Is there a gap in a chain of 4 species with biased exchange?

Each site of an infinite chain has the states |0⟩, |1⟩, |2⟩, |3⟩, and H = Σhᵢ, where hᵢ acts on 2 consecutive sites as P₁ + P₂ + P₃ + P₄ + P₅ + P₆, with orthogonal projectors on
P₁: 2|01⟩ − |10⟩
P₂: |02⟩ − 2|20⟩
P₃: |03⟩ − 4|30⟩
P₄: |12⟩ − 2|21⟩
P₅: |13⟩ − 3|31⟩
P₆: |23⟩ − 2|32⟩
Bound Δ, the infimum of the positive spectrum over all finite defects and domain walls between zero-energy states.

All bounds are rounded outwards (lower ones down, upper ones up). The percentage after “at least” comes from the printed bounds, and is rounded down.

The moves conserve the counts N(1), N(2) and N(3). Up to period 3, the repeating patterns on which no term acts are 0, 1, 2 and 3.

Upper bounds. H maps a finite defect in such patterns only to other shapes and positions of it, and any positive level among these is at least Δ (z is the Bloch phase per step, tried at ±1). A search of hundreds of defects for low levels gave these examples:
- …000 3 000… only hops, in steps of 1. On it 17H = 17 − 4z − 4z⁻¹. At z = 1 this is 9/17.
- …111 3 111… only hops, in steps of 1. On it 10H = 10 − 3z − 3z⁻¹. At z = 1 this is 2/5.
- …000 1 000… only hops, in steps of 1. On it 5H = 5 − 2z − 2z⁻¹. At z = 1 this is 1/5.

On 3 sites, h₁+h₂ splits the strings on which it acts into connected classes. Those with the lowest nonzero levels are:
001 010 100 (and 7 more with this spectrum): [[4,−2,0], [−2,5,−2], [0,−2,1]]/5, eigenvalues 0, 3/5, 7/5
012 021 102 120 201 210: [[5,−2,−2,0,0,0], [−2,5,0,0,−2,0], [−2,0,2,−2,0,0], [0,0,−2,5,0,−2], [0,−2,0,0,8,−2], [0,0,0,−2,−2,5]]/5, eigenvalues 0, 3/5 (×2), 7/5 (×2), 2
013 031 103 130 301 310: [[153,−51,−68,0,0,0], [−51,163,0,0,−40,0], [−68,0,44,−40,0,0], [0,0,−40,177,0,−51], [0,−40,0,0,296,−68], [0,0,0,−51,−68,187]]/170, characteristic polynomial x(x − 2)(850x² − 1700x + 777)², eigenvalues 0, 0.707 (×2), 1.29 (×2), 2
113 131 311 (and 1 more with this spectrum): [[1,−3,0], [−3,10,−3], [0,−3,9]]/10, eigenvalues 0, 7/10, 13/10
123 132 213 231 312 321: [[4,−4,−4,0,0,0], [−4,9,0,0,−3,0], [−4,0,9,−3,0,0], [0,0,−3,11,0,−4], [0,−3,0,0,11,−4], [0,0,0,−4,−4,16]]/10, characteristic polynomial x(x − 2)(10x² − 20x + 9)², eigenvalues 0, (10 − √10)/10 (×2), (10 + √10)/10 (×2), 2

Lower bounds. Let εₘ be the least nonzero level of m consecutive terms with open ends. Terms more than 1 apart commute, so their products are ≥ 0, and ‖h‖ ≤ 1. Squaring the block and adding its translates, as Knabe did, then gives Δ ≥ (mεₘ − 1)/(m − 1). A semidefinite program also finds a γ for which H² − γH splits into positive m-term pieces and positive distant products, so Δ ≥ γ.
m | largest matrix | εₘ ≥ | in the class of | Knabe | unknowns in the program | γ | seconds
2 | 6 | 3/5 | 001 | 1/5 | 6 | 0.200000 | 0.06
3 | 24 | 0.4343 | 0001 | 0.151 | – | not run | 0.03
4 | 60 | 0.3527 | 00001 | 0.136 | – | not run | 0.08
5 | 180 | 0.3071 | 000001 | 0.133 | – | not run | 0.3

A short certificate, checked exactly, is M = {h₁,h₂} + ΣᵢΣ_P aᵢ(P) Pᵢ ≥ 0, where h = ΣP:
projector | a₁, a₂ | 1 − Σa
P₁, P₂, P₄, P₆ | 2/5, 2/5 | 1/5
P₃, P₅ | 1/2, 3/10 | 1/5
The anticommutators have total weight 1 at distance 1, as in H², and farther terms commute and have products ≥ 0. So the translates of M add up to at most H² − (1/5)H, and Δ ≥ 1/5. On each class of connected states on which a term acts, M is
001 010 100 (and 7 more with this spectrum): [[8,−12,4], [−12,18,−6], [4,−6,2]]/25, eigenvalues 0 (×2), 28/25
003 030 300 (and 1 more with this spectrum): [[51,−244,160], [−244,1221,−980], [160,−980,1360]]/2890, eigenvalues 0, 0.112, 0.799
012 021 102 120 201 210: [[18,−14,−8,4,4,0], [−14,18,4,0,−20,4], [−8,4,6,−8,0,4], [4,0,−8,18,4,−14], [4,−20,0,4,48,−20], [0,4,4,−14,−20,18]]/25, eigenvalues 0 (×3), 28/25 (×2), 14/5
013 031 103 130 301 310: [[867,−591,−380,160,120,0], [−591,689,204,0,−880,160], [−380,204,206,−240,0,120], [160,0,−240,885,204,−837], [120,−880,0,204,3904,−1524], [0,160,120,−837,−1524,1513]]/1700, eigenvalues 0, 0.0404, 0.0648, 0.839, 0.907, …
023 032 203 230 302 320: [[204,−224,−224,80,80,0], [−224,377,136,0,−300,80], [−224,136,367,−260,0,80], [80,0,−260,628,136,−728], [80,−300,0,136,788,−728], [0,80,80,−728,−728,1632]]/850, eigenvalues 0, 0.0682, 0.107, 0.828, 0.896, …
113 131 311 (and 1 more with this spectrum): [[3,−12,9], [−12,50,−42], [9,−42,45]]/100, characteristic polynomial x(5000x² − 4900x + 273), eigenvalues 0, 0.0593, 0.921
123 132 213 231 312 321: [[24,−28,−28,12,12,0], [−28,53,16,0,−45,12], [−28,16,51,−39,0,12], [12,0,−39,71,16,−84], [12,−45,0,16,89,−84], [0,12,12,−84,−84,192]]/100, eigenvalues 0, 0.0341, 0.0754, 0.905, 0.984, …

The certificate meets the last defect's level, so Δ = 1/5 exactly. The level ε₅ exceeds Δ by at least 53%.